A donor in a parabolic wire

The confinement has ω_x = 0.1 and ω_y = 0.25. In effective atomic units and without spin, H = ½p² + 0.005x² + 0.03125y² − 1/r. Enclose E, the lowest level with odd parity under x → −x, odd parity under y → −y and odd parity under z → −z, in the 3D continuum.

Bounds, including intermediate ones, are rounded outwards (lower ones down, upper ones up), and each ε up to which W ≥ 0 is proved is rounded down. Gaps and percentages come from the printed numbers.

Expanded, H = H₀ − 1/r with H₀ = ½p² + 0.005x² + 0.03125y². Its normal modes have Ω = 0.1 along x, with one quantum of 0.1 for the odd parity; Ω = 0.25 along y, with one quantum of 0.25 for the odd parity, and motion along z is free. So its spectrum in the sector starts at E₀ = 0.525.

Dropping the harmonic terms leaves the Coulomb level n = 4, so E ≥ −1/32. Giving 0.155p² to the attraction puts its level n = 4 at −0.03125/0.31. Then H₀ − 0.155p² starts at 0.525·√0.69 ≥ 0.4360. Together, E ≥ 0.3351. From above, the trial function r³ e^(−λr) with nℓ, abs(m) = 4f, 2 has ⟨H⟩ = 0.5λ² − 0.25λ + 0.271875/λ², and λ = 0.93 gives E ≤ 0.5143.

To prove E ≥ ε, show that H − ε has no negative eigenvalue. For a share t of the kinetic energy, write H − ε = [t(p² + λ²)/2 − 1/r] + W. The bracket is diagonal in the Sturmians, which are Coulomb functions with the common exponent λ and ⟨1/r⟩ = 1. Its entries are tλn − 1, with n = radial nodes + ℓ + 1, so only the first few are negative. If W ≥ 0, then W ≥ WP(PWP)⁻¹PW for any projector P (Aronszajn), and with P on a few Sturmians that leaves a finite matrix. For one function φ, with w = ⟨s, Wφ⟩ on each Sturmian s, the determinant changes sign, so that one negative eigenvalue is lifted, if ⟨φ, Wφ⟩ + Σw²/(tλn − 1) < 0. Sturmians left out of a table have w = 0.

Take t = 0.212, λ = 1 and ε = 0.357. Then H₀ − 0.106p² starts at 0.525·√0.788 ≥ 0.46603. That is at least ε + tλ²/2 = 0.463, so W ≥ 0. For the single Sturmian φ with nℓ, abs(m) = 4f, 2,
  Wφ = [3.152/r − 0.857 + 0.005x² + 0.03125y²]φ.
The table has each operator's element between s and φ at λ = 1. By scaling, w is their sum with the weights −0.857, 0.005 and 0.03125, plus 3.152 for s = φ.
s (nℓ, abs(m)) | overlap | x² | y² | w | tλn − 1 | w²/(tλn − 1)
4f, 2 | 4 | 30 | 30 | 0.8115 | −0.152 | −4.332
5f, 2 | −√2 | −45√2/2 | −45√2/2 | 0.05851 | 0.06 | 0.05706
6f, 2 | 0 | 15 | 15 | 0.5438 | 0.272 | 1.087
6h, 4 | 0 | 6√15 | −6√15 | −0.6100 | 0.272 | 1.368
6h, 2 | 0 | −6√5 | −6√5 | −0.4863 | 0.272 | 0.8694
7f, 2 | 0 | −√30/2 | −√30/2 | −0.09927 | 0.484 | 0.02036
7h, 4 | 0 | −3√5 | 3√5 | 0.1761 | 0.484 | 0.06407
7h, 2 | 0 | √15 | √15 | 0.1404 | 0.484 | 0.04073
The last column and ⟨φ, Wφ⟩ = 0.8115 add up to −0.014 < 0. That lifts the bracket's only negative entry, so E ≥ 0.357.

Now P takes all Sturmians with n ≤ N. The upper bound is Rayleigh–Ritz's in the same shells, with its own λ, and both are checked in interval arithmetic.
N | functions | λ | t | lower | upper | gap/binding | seconds, given λ
4 | 1 | 1 | 0.212 | 0.357 | 0.52 | 1.3 | 0.01
5 | 2 | 0.85 | 0.25 | 0.364 | 0.494 | 1.0 | 0.01
6 | 5 | 1.1 | 0.17 | 0.375 | 0.433 | 0.46 | 0.01
8 | 14 | 1.1 | 0.157 | 0.386 | 0.411 | 0.20 | 0.02
10 | 30 | 1.1 | 0.15 | 0.3917 | 0.4040 | 0.099 | 0.02
13 | 70 | 1.1 | 0.144 | 0.3979 | 0.4014 | 0.028 | 0.04
17 | 168 | 1.5 | 0.089 | 0.39983 | 0.40039 | 0.0045 | 0.1
23 | 440 | 1.5 | 0.089 | 0.400226 | 0.400255 | 2.3e-4 | 0.7
The binding energy obeys 0.124745 ≤ E₀ − E ≤ 0.124774, and relative gaps use its lower end. The earlier lower bounds fall short of the best upper one by 346% (free atom), 52% (shared kinetic energy) and 35% (one-function projection). For a host like GaAs (mass 0.067, permittivity 12.5) the energy unit is 11.7 meV, so this level lies about 1.46 meV below E₀.

Keeping only the lowest angular momenta, at N = 17 and the same λ, with t searched afresh:
max ℓ | its weight in ψ at N = 23 (uncertified) | lower | upper
3 | 0.6695 | 0.354 | 0.488
5 | 0.2389 | 0.376 | 0.426
7 | 0.0671 | 0.388 | 0.4089
9 | 0.0180 | 0.3952 | 0.4033
11 | 0.0048 | 0.3981 | 0.4014

At N = 17 and λ = 1.5, a small t leaves more Sturmians with tλn < 1, and a large t makes W ≥ 0 fail sooner:
t | 1/(tλ) | W ≥ 0 is proved up to ε = | lower
0.009 | 74.1 | 0.5125 | none found
0.02 | 33.3 | 0.4972 | none found
0.05 | 13.3 | 0.4554 | 0.3954
0.089 | 7.49 | 0.4009 | 0.39983
0.17 | 3.92 | 0.2870 | 0.287

The best Ritz function's moments (uncertified), with the first trial's in brackets, are ⟨1/r⟩ ≈ 0.171 (0.233), ⟨x²⟩ ≈ 12.6 (8.67), ⟨y²⟩ ≈ 5.76 (8.67) and ⟨z²⟩ ≈ 27.8 (8.67).

Other levels, bounded the same way:
sector | level | lower | upper | level − E ≥ | ≤
even in x, even in y, even in z | 1 | −0.46837 | −0.46836 | −0.86863 | −0.86858
even in x, even in y, odd in z | 1 | −0.02870 | −0.02869 | −0.42896 | −0.42891
odd in x, even in y, even in z | 1 | 0.00303 | 0.00304 | −0.39723 | −0.39718

Varying a factor on the confining frequencies:
factor | E₀ | binding at least | at most
0.3 | 0.1575 | 0.08484 | 0.08485
0.7 | 0.3675 | 0.11142 | 0.11145
1 | 0.525 | 0.12474 | 0.12478
1.4 | 0.735 | 0.13843 | 0.13871